A ring of 16 squares around 1/2 of a flux quantum

· A B C ·
D E ○ F G
H ○ ○ ○ I
J ○ K L M
N O P · ·

A flux f = 1/2 threads the hole ○, and the lettered unit squares are field-free, with Neumann walls. Bound the lowest eigenvalue λ₁ of the continuum magnetic Laplacian.

Bounds, including those on the difference between two levels, are rounded outwards (lower ones down, upper ones up). Gaps and that difference come from the printed bounds.

For an upper bound, let ψ have constant modulus, and let its phase change only across the strips from the hole to the outside: B, H, I, J, L and O of length 1; AE, CF, DE, FG and KP of length 2; KLM of length 3. They cross at right angles in E, F, K and L, and add like resistors, to Σ1/length = 53/6, so λ₁ ≤ π²/(16×53/6) ≤ 0.0699.

From below, split ψ into its means on the squares and a remainder, which costs at least π². That gives 1/λ₁ ≤ 1/a + 1/π², where a is the lowest level of the squares' graph Laplacian, with the phase π on NO. Less 0.0384, that matrix has these Gaussian pivots:

square | neighbours | diagonal | pivot
A | B E | 1.9616 | 1.962
B | A C | 1.9616 | 1.452
C | B F | 1.9616 | 1.273
D | E H | 1.9616 | 1.962
E | A D | 1.9616 | 0.666
F | C G | 1.9616 | 1.062
G | F I | 1.9616 | 1.020
H | D J | 1.9616 | 0.981
I | G M | 1.9616 | 0.942
J | H N | 1.9616 | 0.900
K | L P | 1.9616 | 1.962
L | K M | 1.9616 | 1.452
M | I L | 1.9616 | 0.162
N | J O | 1.9616 | 0.511
O | N P | 1.9616 | 0.0062
P | K O | 1.9616 | 0.00024

All 16 are positive, so a > 0.0384 and λ₁ ≥ 0.0382. On Crouzeix–Raviart triangles of diameter h:

h | edges | Liu's bound | linear Ritz | gap/Ritz | time
1 | 112 | 0.0445 | 0.0571 | 22% | 20 ms
1/2 | 416 | 0.0473 | 0.0524 | 9.7% | 40 ms
1/4 | 1600 | 0.0486 | 0.0507 | 4.1% | 70 ms
1/8 | 6272 | 0.04920 | 0.05000 | 1.6% | 0.3 s

Given Liu's bound on a higher level, Lehmann–Goerisch with quartic elements encloses two.

f | graph bound | given | λ₁ | λ₂ | strips' bound
1/16 | 0.000601 | λ₃ ≥ 0.225 | 0.0008022 to 0.0008024 | 0.1781 to 0.1783 | 3π²/27136 ≤ 0.00110
1/8 | 0.00239 | λ₃ ≥ 0.251 | 0.003208 to 0.003209 | 0.1557 to 0.1558 | 3π²/6784 ≤ 0.00437
1/4 | 0.00962 | λ₃ ≥ 0.308 | 0.01282 to 0.01283 | 0.1148 to 0.1149 | 3π²/1696 ≤ 0.0175
3/8 | 0.0215 | λ₃ ≥ 0.37 | 0.02881 to 0.02883 | 0.07999 to 0.08000 | 27π²/6784 ≤ 0.0393
7/16 | 0.0293 | λ₃ ≥ 0.401 | 0.03916 to 0.03917 | 0.06491 to 0.06493 | 147π²/27136 ≤ 0.0535
1/2 | 0.0382 | λ₃ ≥ 0.419 | 0.049585 to 0.049588 | 0.052920 to 0.052924 | 3π²/424 ≤ 0.0699

At f = 1/2 they avoid crossing by 0.00333 to 0.00334, and the lower quartic state has these probabilities, in percent and uncertified:

   ·  8.9 10.7 12.1    ·
 5.1  7.1    ○ 12.1 11.7
 2.7    ○    ○    ○ 10.0
 0.7    ○  3.2  5.5  8.0
<0.1  0.4  1.8    ·    ·